Bounds on the charge gap of a C₉H₉ non-Kekulé triradical with one square in the Pariser–Parr–Pople model

The molecule is C₉H₉, with the SMILES [CH2]C([CH2])=CC1=CC([CH2])=C1. Its nine carbons, numbered in that order, have one π orbital each, and the nine bonds are 1–2–3, 4–5–6–7–8, 2–4, 5–9 and 7–9. The Hamiltonian is H = −t Σ hᵢⱼ + U Σ nᵢ↑nᵢ↓ + Σ Vᵢⱼ(nᵢ − 1)(nⱼ − 1), where hᵢⱼ = Σσ (c†ᵢσ cⱼσ + h.c.) hops along a bond. Here t = 2.4 eV and U = 11.26 eV. The geometry is idealized as flat, with bonds of 1.4 Å, regular rings, radial bonds from the rings and 120° angles in the chains; 1–2–4–5 and 2–4–5–9 are trans. The last sum has each pair of atoms once. At r Å apart, Vᵢⱼ is Ohno's form U/√(1 + (Ur/14.4)²) rounded to 0.01 eV, which at the shortest distances gives 7.59 eV at 1.40 Å, 6.11 eV at 1.98 Å and 5.25 eV at 2.425 Å.

E(N) is the lowest energy of this finite lattice model with N π electrons and any spin. We bound Δ = E(10) + E(8) − 2E(9), the model's ionization energy less its electron affinity.

Bounds are rounded outwards (lower ones down, upper ones up). Differences and percentages come from the printed numbers.

The Hückel levels are ±5.4918, ±4.1569, ±2.0977 and 0 (three times) eV, so nine free electrons leave an open shell, with three in the three orbitals at 0 eV. The interaction alone is least for occupations such as 111111110, 111111111 and 211111111, with 8, 9 and 10 electrons. The graph is bipartite, so particle–hole symmetry gives E(10) = E(8) + 11.26 eV.

energy | N = 8 | N = 9 | N = 10 | second difference
free electrons | −23.4928 | −23.4928 | −23.4928 | 0.0000
least interaction energy | 0 | 0 | 11.26 | 11.26
best determinant found (upper bounds) | −18.230 | −16.168 | −6.970 | 7.136
Lanczos vector (upper bounds) | −19.080 | −16.875 | −7.820 | 6.850

The Lanczos vectors have spins 0, 3/2 and 0. To prove Δ > 0, lower bounds on E(8) and E(10) must add up to more than 2×(−16.875) = −33.750 eV. For each N we minimize ⟨H⟩ over moments for which ⟨A†B⟩ is a positive semidefinite matrix and ⟨A†(Σnᵢ − N)⟩ = 0, and verify the dual solution in interval arithmetic. For N = 9 every multiplet has a member with total Sᶻ = ½, so that is fixed too. Rung 0 draws A and B from 1, cᵢσ, nᵢ, nᵢ↑nᵢ↓, cᵢ↑cᵢ↓ and the spins Sᵢ, and each later rung adds a family, all together with adjoints, spin-rotated images and i ↔ j.

rung | added | most moments | seconds | E(8) ≥ | E(9) ≥ | E(10) ≥ | Δ ≥ | Δ ≤
0 | – | 306 | 0.4 | −24.837 | −23.493 | −13.577 | −4.664 | 20.086
1 | nᵢ↓cᵢ↑ on the 9 atoms | 414 | 0.5 | −23.002 | −20.223 | −11.742 | −0.994 | 13.546
2 | c†ᵢσ cⱼσ′ and cᵢσ cⱼσ′ on the 9 bonds | 984 | 2.7 | −21.177 | −18.581 | −9.917 | 2.656 | 10.262
3 | Sᶻᵢcⱼ↑ + S⁻ᵢcⱼ↓ on the 9 bonds | 1332 | 5.2 | −20.457 | −17.764 | −9.197 | 4.096 | 8.628
4 | nᵢcⱼ↑ on the 9 bonds | 1882 | 17 | −20.112 | −17.486 | −8.852 | 4.786 | 8.072
5 | c†ⱼ↓cᵢ↑cᵢ↓ on the 9 bonds | 2622 | 37 | −20.009 | −17.427 | −8.749 | 4.992 | 7.954

Rung 2 is the first to prove Δ > 0. By the last, nine electrons are favoured over both 8 and 10 for every chemical potential between −16.875 + 20.009 = 3.134 and −8.749 + 16.875 = 8.126 eV. The last brackets on the three energies are 0.929, 0.552 and 0.929 eV wide, which makes that on Δ 2.962 eV wide, or 43% of the trial states' |Δ|.

Rung 5 gives these bounds when it is told less about the sector.

rung 5 with | E(8) ≥ | E(9) ≥ | E(10) ≥ | Δ ≥ | Δ ≤
no condition on Sᶻ | −20.009 | −17.461 | −8.749 | 4.992 | 8.022
only ⟨Σnᵢ⟩ = N | −20.011 | −17.461 | −8.751 | 4.988 | 8.022

These are some of the last rung's uncertified moments, with the trial states' in brackets.

moment | N = 8 | N = 9 | N = 10
⟨n₁⟩ | 0.813 (0.864) | 1.000 (1.000) | 1.187 (1.136)
⟨n₂⟩ | 0.996 (1.036) | 1.000 (1.000) | 1.004 (0.964)
⟨n₃⟩ | 0.853 (0.897) | 1.000 (1.000) | 1.147 (1.103)
⟨n₄⟩ | 0.831 (0.675) | 1.000 (1.000) | 1.169 (1.325)
⟨n₅⟩ | 0.988 (1.029) | 1.000 (1.000) | 1.012 (0.971)
⟨n₆⟩ | 0.899 (0.895) | 1.000 (1.000) | 1.101 (1.105)
⟨n₇⟩ | 0.988 (1.034) | 1.000 (1.000) | 1.012 (0.965)
Σ⟨nᵢ↑nᵢ↓⟩ | 1.024 (1.137) | 1.291 (1.313) | 2.024 (2.138)

For the plain Hubbard model on the same graph, in units of t, rung 4 gives:

model | E(8) | E(9) | E(10) | Δ ≥ | trial Δ | Δ ≤
Hubbard, U = 1t | [−8.514, −8.391] | [−8.160, −8.079] | [−7.514, −7.391] | 0.130 | 0.376 | 0.538
Hubbard, U = 2t | [−7.550, −7.290] | [−6.832, −6.666] | [−5.550, −5.290] | 0.232 | 0.752 | 1.084
Hubbard, U = 4t | [−6.249, −5.775] | [−4.940, −4.666] | [−2.249, −1.775] | 0.834 | 1.782 | 2.330